Completing the square for a well between two plateaus

(a) A particle on the line has H = −d²/dx² + V with V = 20 tanh⁴x + (1/4) tanh³x (ħ²/2m = 1). E₀ is its lowest energy. Bound E₀ from below by factorizing H, and from above by a trial state.
(b) As in (a), with V = 20 tanh⁴x + (1/2) tanh³x.
(c) As in (a), with V = 20 tanh⁴x + 9 tanh³x.

Bounds are rounded outwards (lower ones down, upper ones up). Gaps, and the percentages by which bounds miss, come from the rounded numbers as printed.

(a) Put t = tanh x ∈ (−1, 1), so that t′ = 1 − t² and V = 20t⁴ + t³/4, which tends to 79/4 on the left and 81/4 on the right.

For real W(x), integrating ‖ψ′ + Wψ‖² by parts gives H = A†A + U, with A = d/dx + W and U = V + W′ − W². As A†A ≥ 0, E₀ ≥ inf U, and a number lies under U if the difference can be written with no negative term.

With W = at, U = 20t⁴ + t³/4 − (a² + a)t² + a, and inf U is largest near a = 2.22. For W = 2t,
  W′ = 2 − 2t² and W² = 4t²
  U = 20t⁴ + t³/4 − 6t² + 2
  U − 3/2 = 20t⁴ + t³/4 − 6t² + 1/2 = 20(t² + t/160 − 3/20)² + (t + 1)(49/1280 − t/1280) + 3/256 ≥ 0
so E₀ ≥ 3/2 = 1.5.

Upper bound. The mean energy of any trial state is at least E₀. Take ψ = φ = sech³x, so that ψ′/φ = −3t. Averaging over the normalized φ², (n + 6)⟨tⁿ⁺¹⟩ = n⟨tⁿ⁻¹⟩, so ⟨t²⟩ = 1/7, ⟨t³⟩ = 0 and ⟨t⁴⟩ = 1/21. Then
  kinetic = ⟨9t²⟩ = 9/7
  potential = ⟨20t⁴ + t³/4⟩ = 20/21
and E₀ ≤ 9/7 + 20/21 = 47/21 < 2.24.

So 1.50 ≤ E₀ ≤ 2.24, a gap of 33% of the zero-point energy. Numerically (uncertified) E₀ ≈ 2.213. On the same scale the lower bound misses it by 32%, and the upper by 1.2%. In the numerical state, ⟨A†A⟩ makes up 20% of E₀ − 3/2 and ⟨U − 3/2⟩ the other 80%.

(b) Put t = tanh x ∈ (−1, 1), so that t′ = 1 − t² and V = 20t⁴ + t³/2, which tends to 39/2 on the left and 41/2 on the right.

With W = at, U = 20t⁴ + t³/2 − (a² + a)t² + a, and inf U is largest near a = 2.21. For W = 2t,
  W′ = 2 − 2t² and W² = 4t²
  U = 20t⁴ + t³/2 − 6t² + 2
  U − 3/2 = 20t⁴ + t³/2 − 6t² + 1/2 = (t + 2/5)²[20(t − 31/80)² + 187/1600] + (2/25)(t − 1/10)² ≥ 0
so E₀ ≥ 3/2 = 1.5.

With W = bt³ + at, U = −b²t⁶ + (−2ab − 3b + 20)t⁴ + t³/2 + (−a² − a + 3b)t² + a, and inf U is largest near a = 2.17 and b = 2.00. For W = 39t³/20 + 11t/5,
  W′ = −117t⁴/20 + 73t²/20 + 11/5 and W² = 1521t⁶/400 + 429t⁴/50 + 121t²/25
  U = −1521t⁶/400 + 557t⁴/100 + t³/2 − 119t²/100 + 11/5
  U − 263/125 = (t + 2/5)²[(t − 1/3)²[(t + 1)(8619/2000 − 1521t/400) + 979/5000] + (43331/450000 − 221t/6250)] + (39/78125 − 23t/78125) ≥ 0
so E₀ ≥ 263/125 = 2.104.

Upper bound. Take ψ = φ = sech³x, so that ψ′/φ = −3t. Averaging over the normalized φ², (n + 6)⟨tⁿ⁺¹⟩ = n⟨tⁿ⁻¹⟩, so ⟨t²⟩ = 1/7, ⟨t³⟩ = 0 and ⟨t⁴⟩ = 1/21. Then
  kinetic = ⟨9t²⟩ = 9/7
  potential = ⟨20t⁴ + t³/2⟩ = 20/21
and E₀ ≤ 9/7 + 20/21 = 47/21 < 2.239.

So 2.104 ≤ E₀ ≤ 2.239, a gap of 6.1% of the zero-point energy. Numerically (uncertified) E₀ ≈ 2.2120. On the same scale the lower bounds 1.500 and 2.104 miss it by 32% and 4.9%, and the upper by 1.2%. In the numerical state, and for the last W, ⟨A†A⟩ makes up 2% of E₀ − 263/125 and ⟨U − 263/125⟩ the other 98%.

(c) Put t = tanh x ∈ (−1, 1), so that t′ = 1 − t² and V = 20t⁴ + 9t³, which tends to 11 on the left and 29 on the right.

With W = at, U = 20t⁴ + 9t³ − (a² + a)t² + a, and inf U is largest near a = 1.43. For W = t,
  W′ = 1 − t² and W² = t²
  U = 20t⁴ + 9t³ − 2t² + 1
  U − 1/2 = 20t⁴ + 9t³ − 2t² + 1/2 = 20(t² + 9t/40 − 1/8)² + (159/80)(t + 15/53)² + 3/106 ≥ 0
so E₀ ≥ 1/2 = 0.5.

With W = bt³ + at, U = −b²t⁶ + (−2ab − 3b + 20)t⁴ + 9t³ + (−a² − a + 3b)t² + a, and inf U is largest near a = 1.33 and b = 1.78. For W = 7t³/4 + 5t/4,
  W′ = −21t⁴/4 + 4t² + 5/4 and W² = 49t⁶/16 + 35t⁴/8 + 25t²/16
  U = −49t⁶/16 + 83t⁴/8 + 9t³ + 39t²/16 + 5/4
  U − 5/4 = −49t⁶/16 + 83t⁴/8 + 9t³ + 39t²/16 = t²(t + 1/2)²[(t + 1)(49/8 − 49t/16) + 125/64] + t²(5t/32 + 107/256) ≥ 0
so E₀ ≥ 5/4 = 1.25.

With W = kt³ + bt + a, U = −k²t⁶ + (−2bk − 3k + 20)t⁴ + (9 − 2ak)t³ + (−b² − b + 3k)t² − 2abt + b − a², and inf U is largest near a = 0.294, b = 1.80 and k = 1.48. For W = 4t³/3 + 23t/12 + 1/3,
  W′ = −4t⁴ + 25t²/12 + 23/12 and W² = 16t⁶/9 + 46t⁴/9 + 8t³/9 + 529t²/144 + 23t/18 + 1/9
  U = −16t⁶/9 + 98t⁴/9 + 73t³/9 − 229t²/144 − 23t/18 + 65/36
  U − 3/2 = (t − 1/4)²[(t + 3/4)²[(t + 1)(32/9 − 16t/9) + 4/3] + 4(t + 23/36)² + 1111/41472] + (289/4608)(t + 47/68)² ≥ 0
so E₀ ≥ 3/2 = 1.5.

Upper bound. Take ψ = φ = e^(−x/2) (sech x)^(11/4), so that ψ′/φ = −11t/4 − 1/2. Averaging over the normalized φ², (n + 11/2)⟨tⁿ⁺¹⟩ = n⟨tⁿ⁻¹⟩ − ⟨tⁿ⟩, so ⟨t⟩ = −2/11, ⟨t²⟩ = 2/11, ⟨t³⟩ = −4/55 and ⟨t⁴⟩ = 4/55. Then
  kinetic = ⟨121t²/16 + 11t/4 + 1/4⟩ = 11/8 − 1/2 + 1/4 = 9/8
  potential = ⟨20t⁴ + 9t³⟩ = 16/11 − 36/55 = 4/5
and E₀ ≤ 9/8 + 4/5 = 77/40 = 1.925.

So 1.500 ≤ E₀ ≤ 1.925, a gap of 21% of the zero-point energy (1.98). Numerically (uncertified) E₀ ≈ 1.8946. On the same scale the lower bounds 0.500, 1.250 and 1.500 miss it by 70%, 33% and 20%, and the upper by 1.5%. In the numerical state, and for the last W, ⟨A†A⟩ makes up 11% of E₀ − 3/2 and ⟨U − 3/2⟩ the other 89%.